Bazley's bounds for two electrons on a 3-sphere

Two electrons on the surface of a 3-sphere in ℝ⁴ have H = −½(∇₁² + ∇₂²) + V, with V = 8/r along the chord r, for unit radius. For a radius of 8 bohr the energy is E/64 hartree. E is the third level of symmetry ³Pᵉ, whose states are functions of r times x₁y₂ − x₂y₁.

Bounds are rounded outwards (lower ones down, upper ones up). Gaps and other percentages come from the printed numbers.

Write the state as f(r) times the free state with orbital momenta 1 and 1. On f, H = 3 + K + V, and means ⟨…⟩ have the weight r⁴(4 − r²)^(3/2) on [0, 2]. Here Krᵏ = ¼k(k + 8) rᵏ − k(k + 3) rᵏ⁻², so Kr² = −10 + 5r² and Kr⁴ = −28r² + 12r⁴. ⟨Krᵏ⟩ = 0 and ⟨r⟩ = μ = (4096/945)/π ≈ 1.379680 give ⟨r²⟩ = 2, ⟨r³⟩ = (24/11)μ, ⟨r⁴⟩ = 14/3, ⟨r⁵⟩ = (768/143)μ, ⟨r⁶⟩ = 12, ⟨r⁷⟩ = (2048/143)μ, ⟨r⁸⟩ = 33 and ⟨r⁹⟩ = (98304/2431)μ.

K has eigenfunctions f₀ = 1, f₁ = 1 − (1/2)r² and f₂ = 1 − (6/5)r² + (3/10)r⁴, at 0, 5 and 12, and ⟨f₁²⟩ = ⟨1 − r² + (1/4)r⁴⟩ = 1 − 2 + 7/6 = 1/6 and ⟨f₂²⟩ = ⟨1 − (12/5)r² + (51/25)r⁴ − (18/25)r⁶ + (9/100)r⁸⟩ = 1 − 24/5 + 238/25 − 216/25 + 297/100 = 1/20. If P projects on the first n, Schwarz's inequality gives Bazley's V ≥ P(PV⁻¹P)⁻¹P. K plus this smaller operator is an n × n matrix with all other levels untouched, so its levels are lower bounds. V⁻¹ = r/8 needs
⟨f₀|r|f₀⟩ = ⟨r⟩ = μ
⟨f₀|r|f₁⟩ = ⟨r − (1/2)r³⟩ = μ − (12/11)μ = −(1/11)μ
⟨f₁|r|f₁⟩ = ⟨r − r³ + (1/4)r⁵⟩ = μ − (24/11)μ + (192/143)μ = (23/143)μ
⟨f₀|r|f₂⟩ = ⟨r − (6/5)r³ + (3/10)r⁵⟩ = μ − (144/55)μ + (1152/715)μ = −(1/143)μ
⟨f₁|r|f₂⟩ = ⟨r − (17/10)r³ + (9/10)r⁵ − (3/20)r⁷⟩ = μ − (204/55)μ + (3456/715)μ − (1536/715)μ = −(17/715)μ
⟨f₂|r|f₂⟩ = ⟨r − (12/5)r³ + (51/25)r⁵ − (18/25)r⁷ + (9/100)r⁹⟩ = μ − (288/55)μ + (39168/3575)μ − (36864/3575)μ + (221184/60775)μ = (2887/60775)μ.
Normalized, V⁻¹ ≈ [[0.1725, −0.03840, −0.005393], [−0.03840, 0.1664, −0.04492], [−0.005393, −0.04492, 0.1638]], which is inverted before rounding.
For n = 3, inverting and adding K gives [[6.1743, 1.5978, 0.6413], [1.5978, 11.9021, 1.9448], [0.6413, 1.9448, 18.6575]], with third eigenvalue 19.260 < 21, so E − 3 ≥ 19.260.

Rayleigh–Ritz in the same functions gives upper bounds. Here are the bounds on E − 3, with gaps relative to V's shift of this level, about 7.48.
n | lower | upper | gap
3 | 19.260 | 20.687 | 19%
4 | 19.428 | 19.527 | 1.3%
8 | 19.4803 | 19.4857 | 0.072%
16 | 19.48426 | 19.48463 | 0.0049%
32 | 19.484569 | 19.484594 | 0.00033%
The last step divides the gap by 0.0049/0.00033 ≈ 15 ≈ 2^3.9, and 92% of the rest is the lower bound's, measured from the middle of the final enclosure. Even functions miss the cusp f′(0)/f(0) = 2. Inner projections and Rayleigh–Ritz on 8 powers of r, odd ones included (30 ms), give 19.48459204510 ≤ E − 3 ≤ 19.48459204525. Altogether 22.48459204510 ≤ E ≤ 22.48459204525.